Testing the textbook uncertainty estimate for a Coulomb potential with a 1/r⁶ core in three dimensions

(a) A particle in three dimensions has H = −∇² + V with V = 1/(4r⁶) − 60/r (ħ²/2m = 1). E₀ is its lowest energy with angular momentum ℓ = 3. The kinetic energy here is at least (81/4)/⟨r²⟩. Let C be the minimum over s > 0 of F = 81/(4s²) + V(s). Prove or refute the claim E₀ ≥ C.
(b) As in (a), with V = 1/(2r⁶) − 60/r.

Bounds, including those on C, are rounded outwards (lower ones down, upper ones up). Gaps and percentages come from the rounded numbers as printed.

(a) Writing ψ = r³Yf(r), with Y a spherical harmonic, makes f a radial function in 9 dimensions, with ∇²f = f″ + 8f′/r and weight r⁸.

Jensen's inequality would settle it if V were convex in r², but −60/r is concave in it. Here F = −60/s + 81/(4s²) + 1/(4s⁶), and
  s⁶(F + 128/3) = 128s⁶/3 − 60s⁵ + 81s⁴/4 + 1/4 = (s − 3/4)²(128s⁴/3 + 4s³ + 9s²/4 + 9s/8 + 27/64) + 13/1024 ≥ 0
while F(3/4) = −80 + 36 + 1024/729 = −31052/729 < −42.5. So C is at most that, and at least −128/3 > −42.7.

Take f = φ = r³ e^(−9r), so that f′/φ = 3/r − 9. Averaging over the normalized φ², ⟨rⁿ⁺¹⟩/⟨rⁿ⟩ = (n + 15)/18, so ⟨1/r⁶⟩ = 78732/5005, ⟨1/r²⟩ = 162/91 and ⟨1/r⟩ = 9/7. Then
  kinetic = ⟨81 − 54/r + 9/r²⟩ = 81 − 486/7 + 1458/91 = 2511/91
  potential = ⟨−60/r + 1/(4r⁶)⟩ = −540/7 + 19683/5005 = −366417/5005
and E₀ ≤ 2511/91 − 366417/5005 = −32616/715 < −45.6. That is less than C, so the claim is false.

A valid lower bound. For real W(r), integrating ‖f′ + Wf‖² by parts gives H = A†A + U, with A = d/dr + W and U = V + div W − W², where div W = W′ + 8W/r (it is enough to treat f that vanish near r = 0). As A†A ≥ 0, E₀ ≥ inf U, and a number lies under U if the difference can be written with no negative term. With W = a, U = −a² + (8a − 60)/r + 1/(4r⁶), and inf U is largest near a = 6.03. For W = 6,
  div W = 48/r and W² = 36
  U = −36 − 12/r + 1/(4r⁶)
  r⁶(U + 52) = 16r⁶ − 12r⁵ + 1/4 = (r − 5/8)²(16r⁴ + 8r³ + 15r²/4 + 25r/16 + 125/256) + 971/16384 ≥ 0
so E₀ ≥ −52.

So −52.0 ≤ E₀ ≤ −45.6, a gap of 14% of the binding energy. Numerically (uncertified) E₀ ≈ −45.93. On the same scale the lower bound misses it by 13%, and the upper by 0.72%. C ≈ −42.60 lies above the numerical E₀ by 7.3% of that scale.

(b) Jensen's inequality would settle it if V were convex in r², but −60/r is concave in it. Here F = −60/s + 81/(4s²) + 1/(2s⁶), and
  s⁶(F + 125/3) = 125s⁶/3 − 60s⁵ + 81s⁴/4 + 1/2 = s(s − 4/5)²(125s³/3 + 20s²/3 + 17s/4 + 38/15) + (4/3)(s − 76/125)² + 667/93750 ≥ 0
while F(3/4) = −80 + 36 + 2048/729 = −30028/729 < −41.19. So C is at most that, and at least −125/3 > −41.67.

Take f = φ = r⁴ e^(−10r), so that f′/φ = 4/r − 10. Averaging over the normalized φ², ⟨rⁿ⁺¹⟩/⟨rⁿ⟩ = (n + 17)/20, so ⟨1/r⁶⟩ = 100000/9009, ⟨1/r²⟩ = 5/3 and ⟨1/r⟩ = 5/4. Then
  kinetic = ⟨100 − 80/r + 16/r²⟩ = 100 − 100 + 80/3 = 80/3
  potential = ⟨−60/r + 1/(2r⁶)⟩ = −75 + 50000/9009 = −625675/9009
and E₀ ≤ 80/3 − 625675/9009 < −42.78. That is less than C, so the claim is false.

A valid lower bound. With W = a, U = −a² + (8a − 60)/r + 1/(2r⁶), and inf U is largest near a = 5.56. For W = 6,
  div W = 48/r and W² = 36
  U = −36 − 12/r + 1/(2r⁶)
  r⁶(U + 148/3) = 40r⁶/3 − 12r⁵ + 1/2 = (r − 3/4)²(40r⁴/3 + 8r³ + 9r²/2 + 9r/4 + 27/32) + 13/512 ≥ 0
so E₀ ≥ −148/3 > −49.34.

So −49.34 ≤ E₀ ≤ −42.78, a gap of 15% of the binding energy. Numerically (uncertified) E₀ ≈ −43.345. On the same scale the lower bound misses it by 14%, and the upper by 1.3%. C ≈ −41.452 lies above the numerical E₀ by 4.4% of that scale.